A wire network of seven cells at flux 1/6 per square

· · · 1 ·
· 2 3 4 ·
5 5 5 6 ·
5 5 5 7 7

Equal digits mark the unit squares of one cell, and thin wires follow the cells' outlines. With f = 1/6 flux quanta per square, bound the lowest eigenvalue λ of (−i d/ds − a)², where a is the vector potential along a wire and junctions are Kirchhoff. In a superconductor, λ sets the Little–Parks shift of Tc.

Bounds are rounded outwards (lower ones down, upper ones up). Percentages come from the printed bounds.

From the picture's lower left corner, the junctions are at A(2, 3), B(3, 3), C(4, 3), D(1, 2), E(2, 2), F(3, 2), G(4, 2), H(3, 1), I(4, 1), J(3, 0). A ring of length P whose flux is δ from an integer costs at least (2πδ/P)². Share out each wire's kinetic energy among rings:

cells enclosed | wires | P | flux | level | share | share×level ≥
1 | BC BC′ | 4 | 1/6 | π²/144 | 1/2 | 0.0342
2 | AD AE DE | 4 | 1/6 | π²/144 | 1/2 | 0.0342
3 | AB AE BF EF | 4 | 1/6 | π²/144 | 1/2 | 0.0342
7 | HI HJ IJ | 6 | 1/3 | π²/81 | 1/2 | 0.0609
1, 4, 6 | BC′ BF CG FH GI HI | 8 | 1/2 | π²/64 | 1/2 | 0.0771
5, 6, 7 | DE DJ EF FG GI IJ | 14 | 3/2 | π²/196 | 1/2 | 0.0251
2, 3, 4, 5 | AB AD BC CG DJ FG FH HJ | 14 | 3/2 | π²/196 | 1/2 | 0.0251

No wire's shares may exceed 1 in all, and each wire collects share×level from every ring through it. The phase θ is for later.

wire | cells beside it | ℓ | θ = 2πf∫x dy | share used | cost per probability
AB | 3 | 1 | 0 | 1 | 0.0342 + 0.0251 = 0.0593
AD | 2 | 2 | −π/3 | 1 | 0.0342 + 0.0251 = 0.0593
AE | 2, 3 | 1 | −2π/3 | 1 | 0.0342 + 0.0342 = 0.0684
BC | 1, 4 | 1 | 0 | 1 | 0.0342 + 0.0251 = 0.0593
BC′ | 1 | 3 | −π/3 | 1 | 0.0342 + 0.0771 = 0.1113
BF | 3, 4 | 1 | −π | 1 | 0.0342 + 0.0771 = 0.1113
CG | 4 | 1 | −4π/3 | 1 | 0.0771 + 0.0251 = 0.1022
DE | 2, 5 | 1 | 0 | 1 | 0.0342 + 0.0251 = 0.0593
DJ | 5 | 6 | 0 | 1 | 0.0251 + 0.0251 = 0.0502
EF | 3, 5 | 1 | 0 | 1 | 0.0342 + 0.0251 = 0.0593
FG | 4, 6 | 1 | 0 | 1 | 0.0251 + 0.0251 = 0.0502
FH | 5, 6 | 1 | −π | 1 | 0.0771 + 0.0251 = 0.1022
GI | 6 | 1 | −4π/3 | 1 | 0.0771 + 0.0251 = 0.1022
HI | 6, 7 | 1 | 0 | 1 | 0.0609 + 0.0771 = 0.1380
HJ | 5, 7 | 1 | −π | 1 | 0.0609 + 0.0251 = 0.0860
IJ | 7 | 4 | −5π/3 | 1 | 0.0609 + 0.0251 = 0.0860

The cheapest wire bounds the whole, so λ ≥ 0.0502, set by DJ and FG. From above, London's trial state has constant modulus. If its phase winds (0, 0, 0, 0, 1, 0, 0) times around the cells, its loop currents 2πj obey Kirchhoff's equations, with lengths as resistances and winding − flux as the source:

4j₁ − j₄ = −1/6
4j₂ − j₃ − j₅ = −1/6
−j₂ + 4j₃ − j₄ − j₅ = −1/6
−j₁ − j₃ + 4j₄ − j₆ = −1/6
−j₂ − j₃ + 10j₅ − j₆ − j₇ = 1 − 1
−j₄ − j₅ + 4j₆ − j₇ = −1/6
−j₅ − j₆ + 6j₇ = −1/3

Thus j ≈ (−0.068334, −0.074103, −0.095437, −0.106669, −0.034309, −0.096240, −0.077314), and Σj×(right side) ≈ 0.099235. Times 4π², over the total length 27, this gives λ ≤ 0.1451. The windings (0, 0, 0, 0, 1, 0, 1) give the next-lowest value, 0.1828.

Solving on each wire gives an exact count. The levels below k² number Σ⌊kℓ/π⌋ plus the negative pivots of the Hermitian matrix with diagonal Σ cot kℓ and off-diagonals −Σexp(iθ)/sin kℓ.

Here every kℓ is below π, so only the pivots count.

k | pivots, A to J | count
0.3158 | 7.49, 8.52, 4.98, 3.62, 3.62, 6.95, 5.38, 7.25, 2.88, 0.0028 | 0
0.3159 | 7.49, 8.51, 4.98, 3.62, 3.61, 6.95, 5.38, 7.24, 2.88, −0.0015 | 1

The count gives 0.099729 ≤ λ ≤ 0.099793. The rings reach 50% of that upper bound, and London's exceeds it by 45%.

The three methods at this and other fields:

flux f | rings' bound, best shares | λ | London's bound | windings
1/16 | 0.0217 | 0.0459 to 0.0460 | 0.0582 | (0, 0, 0, 0, 0, 0, 0)
1/8 | 0.0326 | 0.0646 to 0.0647 | 0.0734 | (0, 0, 0, 0, 1, 0, 0)
1/6 | 0.0503 | 0.099729 to 0.099793 | 0.146 | (0, 0, 0, 0, 1, 0, 0)
3/16 | 0.0576 | 0.113 to 0.114 | 0.201 | (0, 0, 0, 0, 1, 0, 1)
1/4 | 0.0783 | 0.128 to 0.129 | 0.256 | (0, 0, 0, 0, 2, 0, 1)
3/8 | 0.0385 | 0.116 to 0.117 | 0.334 | (0, 0, 0, 1, 2, 0, 1)
1/2 | 0.0629 | 0.100 to 0.101 | 0.346 | (0, 1, 0, 1, 3, 0, 1)